Onsager's lower bound for Ta²⁸⁺

Ta²⁸⁺ (rhodium-like tantalum) has 45 electrons and a fixed nucleus, with H = Σᵢ(−½∇ᵢ² − 73/rᵢ) + W (continuum, nonrelativistic, atomic units), where W sums 1/rᵢⱼ over 990 pairs. Bound its lowest energy E by replacing W with a one-electron potential.

Bounds are rounded outwards (lower ones down, upper ones up). Gaps and percentages come from the printed numbers.

The Hartree–Fock determinant [Kr] 4d⁹ ²D gives E ≤ −14429. Its repulsion, 3787, is a spherical Hartree energy of 4046 less X = 259 for exchange and self-interaction. Dropping W leaves hydrogenic shells with 2, 8, 18 and 17 electrons, so E ≥ −73²(2/2 + 8/8 + 18/18 + 17/32) ≥ −18819.

Smear each electron into a unit cloud ∝ exp(−|x − xᵢ|²/s²). By Newton's theorem two clouds repel by at most 1/rᵢⱼ, and the 45 clouds minus any screening charge σ have positive Coulomb energy, a square that we drop. If σ is a sum of Gaussians with charges q and radii a,

W ≥ Σᵢu(rᵢ) − D,  u(r) = Σq erf(r/√(a² + s²))/r − 1/(√(2π)s),  D = ΣΣqq′/√(π(a² + a′²)).

The electrons are now independent, so E is at least the sum of the 45 lowest levels of −½∇² − 73/r + u, less D. One Gaussian, with q = 37.9, a = 0.16 and s = 0.051, makes u = 37.9 erf(r/√0.028201)/r − 1/(0.051√(2π)) and D = 37.9²/(0.16√(2π)) ≤ 3581.53. Sturm counts bound the levels from below, per electron: 1s² −2419.34, 2s² −440.75, 2p⁶ −435.00, 3s² −130.62, 3p⁶ −123.96, 3d¹⁰ −108.52, 4s² −64.85, 4p⁶ −61.95, 4d⁹ −55.96, so E ≥ −11425.42 − 3581.53 ≥ −15007.

Mean radii run from 0.021 to 0.46, so let each electron take, at each r, the allowed s that makes u largest. Each row refits the parameters (the first four rows start from the later ones), and its gap is measured from −14429.

Gaussians in σ | total charge | allowed widths | E ≥ | gap | gap/X | seconds
1 | 37.9 | 0.051 | −15007 | 578 | 2.23 | 1
4 | 44.94 | 0.044 | −14869 | 440 | 1.70 | 1
4 | 44.9 | 0.028, 0.081 | −14743 | 314 | 1.21 | 2
4 | 45.11 | 0.023, 0.052, 0.13 | −14707 | 278 | 1.07 | 1
1 | 37.1 | all | −14888 | 459 | 1.77 | 0.7
2 | 43.1 | all | −14698 | 269 | 1.04 | 0.9
3 | 44.6 | all | −14676 | 247 | 0.954 | 2
4 | 45 | all | −14675 | 246 | 0.950 | 4

Of the first row's gap, more Gaussians alone remove 24%, free widths alone 21%, and both 57%.

With the single width 0.044, (q, a) = (0.84, 0.045), (5.8, 0.063), (15.9, 0.14), (22.4, 0.37) gives D ≤ 3795.44 and, per electron, the lower bounds 1s² −2387.58, 2s² −428.89, 2p⁶ −418.69, 3s² −128.81, 3p⁶ −122.21, 3d¹⁰ −107.47, 4s² −56.44, 4p⁶ −53.50, 4d⁹ −47.59, so E ≥ −11072.85 − 3795.44 ≥ −14869.

The last row's (q, a) = (1.7, 0.02), (5.3, 0.056), (16.3, 0.14), (21.7, 0.39) gives D ≤ 3934.29 (the unrounded sum of self-energies near 57.6, 200, 757, 482 and cross terms near 171, 221, 107, 646, 329, 963). At a few radii, with one term for each Gaussian and the smeared electron's self-energy last, adding the terms as rounded:

r | best s | u(r) | screened charge 73 − ru
0.01 | 0.014 | 74 + 103 + 131 + 63 − 28 = 343 | 69.6
0.02 | 0.016 | 62 + 99 + 130 + 63 − 25 = 329 | 66.4
0.05 | 0.025 | 33.1 + 79.6 + 124.2 + 62.3 − 16.0 = 283.2 | 58.8
0.1 | 0.040 | 17.0 + 50.9 + 109.0 + 61.1 − 10.0 = 228.0 | 50.2
0.2 | 0.068 | 8.5 + 26.5 + 75.9 + 57.0 − 5.9 = 162.0 | 40.6
0.5 | 0.16 | 3.40 + 10.60 + 32.57 + 39.34 − 2.49 = 83.42 | 31.3
1 | 0.39 | 1.70 + 5.30 + 16.29 + 21.48 − 1.02 = 43.75 | 29.3

Its lowest levels, beside those of the bare nucleus:

subshell | electrons | −73²/2n² | level ≥ | running sum
1s | 2 | −2665 | −2338.13 | −4676.26
2s | 2 | −666 | −418.96 | −5514.18
2p | 6 | −666 | −404.39 | −7940.52
3s | 2 | −296 | −125.73 | −8191.98
3p | 6 | −296 | −118.81 | −8904.84
3d | 10 | −296 | −105.55 | −9960.34
4s | 2 | −167 | −51.47 | −10063.28
4p | 6 | −167 | −48.44 | −10353.92
4d | 9 | −167 | −42.88 | −10739.84

So E ≥ −10739.84 − 3934.29 ≥ −14675, and the gap of 246 is 1.7% of the upper bound's size and 6.5% of the repulsion. Deleting each Gaussian in turn, without refitting, costs 56, 239, 895 and 511.

Evaluating each step in the determinant splits the gap (uncertified):

source | first row | last row
smearing | 254.1 | 107.5
square: clouds about their spherical mean | 184.9 | 134.5
square: that mean minus σ | 125.2 | 0.4
the rest: orbital relaxation, mesh and rounding | 13.8 | 3.6

The hole energy, u minus the potential of σ, stands in for exchange. Per electron:

orbital | ⟨r⟩ | s there | exchange | hole energy | ratio
1s | 0.021 | 0.016 | −25.5 | −38.9 | 1.5
2s | 0.088 | 0.036 | −10.5 | −18.2 | 1.7
2p | 0.074 | 0.032 | −10.4 | −20.2 | 1.9
3s | 0.22 | 0.074 | −5.07 | −9.19 | 1.8
3p | 0.21 | 0.071 | −4.92 | −9.69 | 2.0
3d | 0.19 | 0.065 | −4.74 | −10.3 | 2.2
4s | 0.46 | 0.15 | −2.52 | −4.70 | 1.9
4p | 0.46 | 0.15 | −2.35 | −4.76 | 2.0
4d | 0.46 | 0.15 | −2.04 | −4.74 | 2.3

Summed over the determinant's electrons, hole energies overshoot exchange by 27, 74, 92 and 43 in shells n = 1, 2, 3 and 4. The gap is 6.0 times the 4d orbital's binding energy, 41.3, far too coarse for ionization energies.